Local energies of the spin-(½, 1) Ising bond-alternating chain with a field along x and a staggered field along z

Each cell n ∈ ℤ has spins aₙ and bₙ of lengths ½ and 1 (ħ = 1), and

H = Σₙ [aᶻₙbᶻₙ + 0.5 bᶻₙaᶻₙ₊₁ − aˣₙ − bˣₙ + 0.1 aᶻₙ − 0.1 bᶻₙ].

Bound the ground-state energy per cell, e, by Barta's inequality with Jastrow functions.

Bounds are rounded outwards (lower ones down, upper ones and ⟨H⟩ up), but a fraction's decimal after ≈ is rounded to the nearest. Gaps come from the printed bounds.

No off-diagonal element in the z basis is positive. The ground state is then nonnegative, so for any ψ > 0, e is an average of the local energy Hψ/ψ per cell over configurations, and at least its minimum. For spins of length s and z component m, put ψ = φ Π √binomial(2s, s + m). A step from m to m ± 1 then contributes s ∓ m in place of a square root. A pattern lists the sites in the order a₁, b₁, a₂, … and repeats. In patterns, +, 0 and − are m = 1, 0 and −1.

For φ = 1 the local energy is −0.8 on ↑+, −1.45 on ↑0, −2.1 on ↑−, −2.4 on ↓+ and −1.975 on ↓+↓0, and a search of all patterns finds nothing lower than −2.4.

For φ = Πₙ u^(aᶻₙ) v^(bᶻₙ) w^((bᶻₙ)²), lowering aᶻₙ multiplies φ by u⁻¹; lowering bᶻₙ, by v⁻¹ w^(−2bᶻₙ + 1) (with the values before the move).

pattern | local energy | at u = 8/9, v = 8/7, w = 10/7
↑+ | 0.7 − 0.5u⁻¹ − v⁻¹w⁻¹ | −0.4750
↑0 | 0.05 − 0.5(u⁻¹ + v⁻¹w + vw) | −1.9538
↑− | −0.6 − 0.5u⁻¹ − vw⁻¹ | −1.9625
↓+ | −0.9 − v⁻¹w⁻¹ − 0.5u | −1.9569
↓0 | −0.05 − 0.5(v⁻¹w + vw + u) | −1.9358
↑0↑− | −0.275 − 0.5(u⁻¹ + vw⁻¹) − 0.25(v⁻¹w + vw) | −1.9582

Each piece of the local energy depends on at most two consecutive spins, so a configuration is a path through overlapping words, and the lowest is a cycle. The table shows a few, including the lowest from a search of them all, the pattern ↑−, so e ≥ −1.9625.

For φ = Πₙ u^(aᶻₙ) v^(bᶻₙ) w^(2 aᶻₙbᶻₙ) t^(2 bᶻₙaᶻₙ₊₁), lowering aᶻₙ multiplies φ by u⁻¹ w^(−2bᶻₙ) t^(−2bᶻₙ₋₁); lowering bᶻₙ, by v⁻¹ w^(−2aᶻₙ) t^(−2aᶻₙ₊₁).

pattern | local energy | at u = 5/6, v = 7/6, w = 5/6, t = 6/7
↑+ | 0.7 − 0.5u⁻¹w⁻²t⁻² − v⁻¹w⁻¹t⁻¹ | −1.6760
↑0 | 0.05 − 0.5(u⁻¹ + v⁻¹w⁻¹t⁻¹ + vwt) | −1.5667
↑− | −0.6 − 0.5u⁻¹w²t² − vwt | −1.7395
↓+ | −0.9 − v⁻¹wt − 0.5uw²t² | −1.7248
↓0 | −0.05 − 0.5(v⁻¹wt + vw⁻¹t⁻¹ + u) | −1.5895
↑−↓+ | −0.25 − 0.25(u⁻¹w²t⁻² + uw²t⁻²) − 0.5(v⁻¹wt⁻¹ + vwt⁻¹) | −1.7143

With words of three spins, the search finds no cycle below the pattern ↑−, so e ≥ −2557/1470 ≈ −1.7395.

A matrix-product state of bond dimension 8 gives e ≤ −1.61411. Each row below optimizes one factor for every product of z components of its type. Distances count places in the order above. The factors printed above were simplified, so a row of the same type can do better. A gap is the distance to −1.61411 as a fraction of |e| ≈ 1.61411.

products | factors | e ≥ | gap | some lowest patterns | ⟨H⟩ in ψ | time
one site | 3 | −1.956 | 21% | ↑0, ↑−, ↓+ | −1.457 | 0.01 s
pairs, distance ≤ 1 | 5 | −1.668 | 3.3% | ↑+, ↑0, ↑− | −1.6076 | 0.01 s
pairs, distance ≤ 2 | 7 | −1.644 | 1.9% | ↑−, ↓+, ↑0↓+ | −1.6113 | 0.01 s
pairs, distance ≤ 3 | 9 | −1.638 | 1.5% | ↑−, ↓0, ↑+↓+ | −1.61373 | 0.05 s
pairs, distance ≤ 4 | 11 | −1.633 | 1.2% | ↑−, ↑+↓+, ↓+↓0 | −1.61377 | 0.1 s
pairs, distance ≤ 5 | 13 | −1.632 | 1.1% | ↑−, ↑+↓+, ↓+↓0 | not computed | 0.6 s
degree ≤ 4, distance ≤ 1 | 7 | −1.662 | 3.0% | ↑+, ↑0, ↑− | −1.6096 | 0.03 s
degree ≤ 4, distance ≤ 2 | 17 | −1.6226 | 0.53% | ↑0, ↑−, ↓+ | −1.61385 | 0.05 s

So local energies and that state give −1.6226 ≤ e ≤ −1.61411. The lower bound comes from the optimized factors of the row “degree ≤ 4, distance ≤ 2”, by a separate certificate that is not printed. For comparison, locally translation-invariant density matrices on five spins give e ≥ −1.61480 (0.2 s), a gap of 0.00069, which is 12 times narrower than the 0.00849 of local energies. Altogether, with those density matrices, −1.61480 ≤ e ≤ −1.61411.